Ground-state bootstrap of an anharmonic well in a magnetic field

A spinless particle of unit mass and charge moves in ℝ², with ħ = 1, in a uniform field B = 2 across the plane. H = ½(p − A)² + V, with A = ½B(−y, x) and
  V = 0.5(x² − 2)² − x + 0.5y² + x²y².
Bound the ground energy E₀ on both sides.

Bounds, including those on V and trial energies, are rounded outwards (lower ones down, upper ones up). Widths, growth factors and percentages come from the printed numbers, and keep two significant digits.

Expanded,
  H = 0.5p_x² + 0.5p_y² − xp_y + yp_x + 0.5x⁴ + x²y² − 1.5x² + y² − x + 2.
Means are averaged over the symmetry y → −y with complex conjugation. The equations of motion are
  i[H, x] = p_x + y
  i[H, y] = p_y − x
  i[H, p_x] = p_y − 2x³ − 2xy² + 3x + 1
  i[H, p_y] = −p_x − 2x²y − 2y
and stationarity gives
  O = y: ⟨p_y⟩ − ⟨x⟩ = 0
  O = p_x: ⟨p_y⟩ − 2⟨x³⟩ − 2⟨xy²⟩ + 3⟨x⟩ + 1 = 0
  O = xy: ⟨xp_y⟩ + ⟨yp_x⟩ − ⟨x²⟩ + ⟨y²⟩ = 0
  O = xp_x: ⟨p_x²⟩ + ⟨xp_y⟩ + ⟨yp_x⟩ − 2⟨x⁴⟩ − 2⟨x²y²⟩ + 3⟨x²⟩ + ⟨x⟩ = 0
  O = yp_y: ⟨p_y²⟩ − ⟨xp_y⟩ − ⟨yp_x⟩ − 2⟨x²y²⟩ − 2⟨y²⟩ = 0
No operator lowers the ground energy, so ⟨O†[H, O]⟩ ≥ 0:
  O = x − iy: −⟨xp_y⟩ + ⟨yp_x⟩ + ⟨x²⟩ + ⟨y²⟩ + 1 ≥ 0
  O = p_x + ip_y: −⟨p_x²⟩ − ⟨p_y²⟩ + 2⟨x³p_y⟩ − 2⟨x²yp_x⟩ + 2⟨xy²p_y⟩ − 3⟨xp_y⟩ − 2⟨yp_x⟩ − ⟨p_y⟩ + 4⟨x²⟩ + ⟨y²⟩ − 0.5 ≥ 0
  O = p_x − ip_y: ⟨p_x²⟩ + ⟨p_y²⟩ − 2⟨x³p_y⟩ + 2⟨x²yp_x⟩ − 2⟨xy²p_y⟩ + 3⟨xp_y⟩ + 2⟨yp_x⟩ + ⟨p_y⟩ + 4⟨x²⟩ + ⟨y²⟩ − 0.5 ≥ 0
  O = p_x − ix: −⟨p_x²⟩ + ⟨xp_y⟩ − ⟨yp_x⟩ − 2⟨x⁴⟩ − 2⟨x²y²⟩ + 6⟨x²⟩ + ⟨y²⟩ + ⟨x⟩ − 1 ≥ 0
  O = p_y − iy: −⟨p_y²⟩ + ⟨xp_y⟩ − ⟨yp_x⟩ − 2⟨x²y²⟩ + ⟨x²⟩ − 2⟨y²⟩ + 1.5 ≥ 0
Products of x and p are Weyl-ordered.

The lowest Landau level and V ≥ −1.472, which a sum of squares proves, give E₀ ≥ −0.472. With mixed moments, H equals 0.97 + v†Gv, where the positive pivots of G's Gaussian elimination show that it is a sum of squares:
  v = (p_y, ip_x, ixy, x², iy, x, 1), G = [0.5, −0.3439, −0.278, 0, −0.6471, −0.5, 0; −0.3439, 0.5, 0, 0.3604, 0.5, 0.345, −0.7217; −0.278, 0, 1, −0.2616, 0, 0.2772, 0.524; 0, 0.3604, −0.2616, 0.5, 0.0749, 0, −1.001; −0.6471, 0.5, 0, 0.0749, 1, 0.6474, −0.1501; −0.5, 0.345, 0.2772, 0, 0.6474, 0.502, −0.0006; 0, −0.7217, 0.524, −1.001, −0.1501, −0.0006, 2.0221], pivots ≈ 0.50, 0.26, 0.71, 0.0070, 0.0062, 0.0017, 0.018
So E₀ ≥ 0.97.

By themselves, squares O†O with O above weight 2 add nothing, since their leading terms can't cancel. They count in the rows that impose both ⟨O†O⟩ ≥ 0 and ⟨O†[H, O]⟩ ≥ 0. The weights are 1 for x and y and 2 for each momentum. The table has the least and greatest ⟨H⟩ that the constraints allow, for all O up to a weight, from exactly checked semidefinite duals. The width between them is relative to E₀ − min V ≈ 2.76.

constraints | free moments | lower | upper | width | seconds
squares only | 16 | 0.99 | none | — | 0.05
both, weight 2 | 13 | 0.99 | 3.29 | 0.83 | 0.07
both, weight 3 | 27 | 1.2861 | 1.93 | 0.23 | 0.2
both, weight 4 | 43 | 1.287970 | 1.2894 | 5.2×10⁻⁴ | 0.9
both, weight 5 | 70 | 1.28798460 | 1.28798495 | 1.3×10⁻⁷ | 3

A trial state with 46 oscillator states a mode gives E₀ ≤ 1.28798465. With constraints left out at weight 4, each bound's distance from the opposite end of the best interval, [1.28798460, 1.28798465], grows by the factor in brackets:

restriction | lower | upper
momenta appear in no product | 1.269 (×1300) | 3.17 (×1300)
no product of two momenta | 1.287944 (×2.8) | 1.346 (×41)
no O above weight 2 mixes variables | 1.2847 (×220) | 1.49 (×140)
⟨O†[H, O]⟩ ≥ 0 only to weight 3, stationarity kept | 1.2868 (×81) | 1.92 (×450)
⟨O†O⟩ only to weight 3 | 1.28777 (×15) | 1.377 (×63)

With ⟨H⟩ at most the trial state's energy, the constraints bound other means, beside uncertified values.

mean of | certified at weight 4 | an optimum with squares only
L = xp_y − yp_x | [1.64153, 1.64183] | 1.61
x² + y² | [2.04538, 2.04552] | 2.30
x | [1.27931, 1.27945] | 0.45
x² − y² | [1.60302, 1.60318] | 1.70
(x² + y²)² | [5.40284, 5.40336] | not fixed

The trial states (x + iy)ᵐ exp(−(x² + y²)/4v) have energies
  m = 0: 0.25/v + 2 − 0.5v + 2.5v² ≤ 2.825 at v = 0.4
  m = 1: 0.5/v + 1 − v + 7.5v² ≤ 2.998 at v = 0.35
At B = 0, weight 4 and a trial state put the ground energy in [1.07183, 1.07210], so the diamagnetic shift is in [0.215884, 0.216155]. Keeping the zero-field state adds B²⟨x² + y²⟩/8 ≈ 1.006, which is 370% above the shift's upper bound. In other fields, at weight 4:

B | E₀ | ⟨xp_y − yp_x⟩
1 | [1.1290, 1.1341] | [0.7850, 0.7885]
3 | [1.52528, 1.52589] | [2.5694, 2.5702]
4 | [1.82088, 1.82129] | [3.5575, 3.5581]